Symmetry sectors of the t–J model on a square

The bonds ⟨ij⟩ are 1–2, 1–4, 2–3, 3–4. N electrons, at most one to a site, hop with amplitude −t and interact by Σ J(Sᵢ·Sⱼ − nᵢnⱼ/4). Enclose the lowest eigenvalue E₀, and find its symmetry, for
  (a) N = 2; t = 1; J = 2
  (b) N = 2; t = 1; J = 6
  (c) N = 2; t = 3; J = 4
  (d) N = 2; t = 1; J = 1

The distance from E₀ to the levels of any other sector is rounded down.

(a) Label an empty site 0, and order the creation operators by site, ↑ before ↓. A symmetry relabels them, and reordering gives a sign. Take Sᶻ = 0, which every multiplet has. Split the 12 states by their signs under the site swap (1 2)(3 4), the site swap (1 3)(2 4) and ↑ ↔ ↓. In a sector, the amplitudes of a few configurations fix the rest, and each row below gives Hψ at one of them. Sector (+ + +) is empty.

Sector (+ + −), on ↑↓00, ↑0↓0, ↑00↓: [[−2, −2, 0], [−2, 0, −2], [0, −2, −2]]. Its characteristic polynomial is x³ + 4x² − 4x − 16 = (x − 2)(x + 2)(x + 4). The lowest root is −4.

Sector (+ − +), on ↑0↓0, ↑00↓: [[0, −2], [−2, 0]]. Each diagonal entry, less the sizes of the rest of its row, gives the start of a Gershgorin disc: −2, −2. So no level is below −2.

Sector (+ − −), on ↑↓00: one level, −2.

Sector (− + +), on ↑↓00, ↑00↓: [[0, 0], [0, 0]]. Gershgorin's discs start at 0, 0. So no level is below 0.

Sector (− + −), on ↑0↓0: one level, 0.

Sector (− − +), on ↑↓00, ↑0↓0: [[0, −2], [−2, 0]]. Gershgorin's discs start at −2, −2. So no level is below −2.

Sector (− − −), on ↑00↓: one level, −2.

So E₀ = −4, in sector (+ + −). Every level of the other sectors is at least 2.00 higher. Under ↑ ↔ ↓, total spin S has the sign (−1)^(N/2 − S), and only S = 0 and 1 occur. The spin is 0.

(b) Split the 12 states by their signs under the site swap (1 2)(3 4), the site swap (1 3)(2 4) and ↑ ↔ ↓. Sector (+ + +) is empty.

Sector (+ + −), on ↑↓00, ↑0↓0, ↑00↓: [[−6, −2, 0], [−2, 0, −2], [0, −2, −6]]. Its polynomial is x³ + 12x² + 28x − 48 = (x + 6)(x² + 6x − 8). The lowest root is −3 − √17 ≈ −7.1231.

Sector (+ − +), on ↑0↓0, ↑00↓: [[0, −2], [−2, 0]]. Gershgorin's discs start at −2, −2. So no level is below −2.

Sector (+ − −), on ↑↓00: one level, −6.

Sector (− + +), on ↑↓00, ↑00↓: [[0, 0], [0, 0]]. Gershgorin's discs start at 0, 0. So no level is below 0.

Sector (− + −), on ↑0↓0: one level, 0.

Sector (− − +), on ↑↓00, ↑0↓0: [[0, −2], [−2, 0]]. Gershgorin's discs start at −2, −2. So no level is below −2.

Sector (− − −), on ↑00↓: one level, −6.

So E₀ = −3 − √17 ≈ −7.1231, in sector (+ + −). Every level of the other sectors is at least 1.12 higher. The spin is 0.

(c) Split the 12 states by their signs under the site swap (1 2)(3 4), the site swap (1 3)(2 4) and ↑ ↔ ↓. Sector (+ + +) is empty.

Sector (+ + −), on ↑↓00, ↑0↓0, ↑00↓: [[−4, −6, 0], [−6, 0, −6], [0, −6, −4]]. Its polynomial is x³ + 8x² − 56x − 288 = (x + 4)(x² + 4x − 72). The lowest root is −2 − 2√19 ≈ −10.7178.

Sector (+ − +), on ↑0↓0, ↑00↓: [[0, −6], [−6, 0]]. Gershgorin's discs start at −6, −6. So no level is below −6.

Sector (+ − −), on ↑↓00: one level, −4.

Sector (− + +), on ↑↓00, ↑00↓: [[0, 0], [0, 0]]. Gershgorin's discs start at 0, 0. So no level is below 0.

Sector (− + −), on ↑0↓0: one level, 0.

Sector (− − +), on ↑↓00, ↑0↓0: [[0, −6], [−6, 0]]. Gershgorin's discs start at −6, −6. So no level is below −6.

Sector (− − −), on ↑00↓: one level, −4.

So E₀ = −2 − 2√19 ≈ −10.7178, in sector (+ + −). Every level of the other sectors is at least 4.71 higher. The spin is 0.

(d) Split the 12 states by their signs under the site swap (1 2)(3 4), the site swap (1 3)(2 4) and ↑ ↔ ↓. Sector (+ + +) is empty.

Sector (+ + −), on ↑↓00, ↑0↓0, ↑00↓: [[−1, −2, 0], [−2, 0, −2], [0, −2, −1]]. Its polynomial is x³ + 2x² − 7x − 8 = (x + 1)(x² + x − 8). The lowest root is −1/2 − √33/2 ≈ −3.3723.

Sector (+ − +), on ↑0↓0, ↑00↓: [[0, −2], [−2, 0]]. Gershgorin's discs start at −2, −2. So no level is below −2.

Sector (+ − −), on ↑↓00: one level, −1.

Sector (− + +), on ↑↓00, ↑00↓: [[0, 0], [0, 0]]. Gershgorin's discs start at 0, 0. So no level is below 0.

Sector (− + −), on ↑0↓0: one level, 0.

Sector (− − +), on ↑↓00, ↑0↓0: [[0, −2], [−2, 0]]. Gershgorin's discs start at −2, −2. So no level is below −2.

Sector (− − −), on ↑00↓: one level, −1.

So E₀ = −1/2 − √33/2 ≈ −3.3723, in sector (+ + −). Every level of the other sectors is at least 1.37 higher. The spin is 0.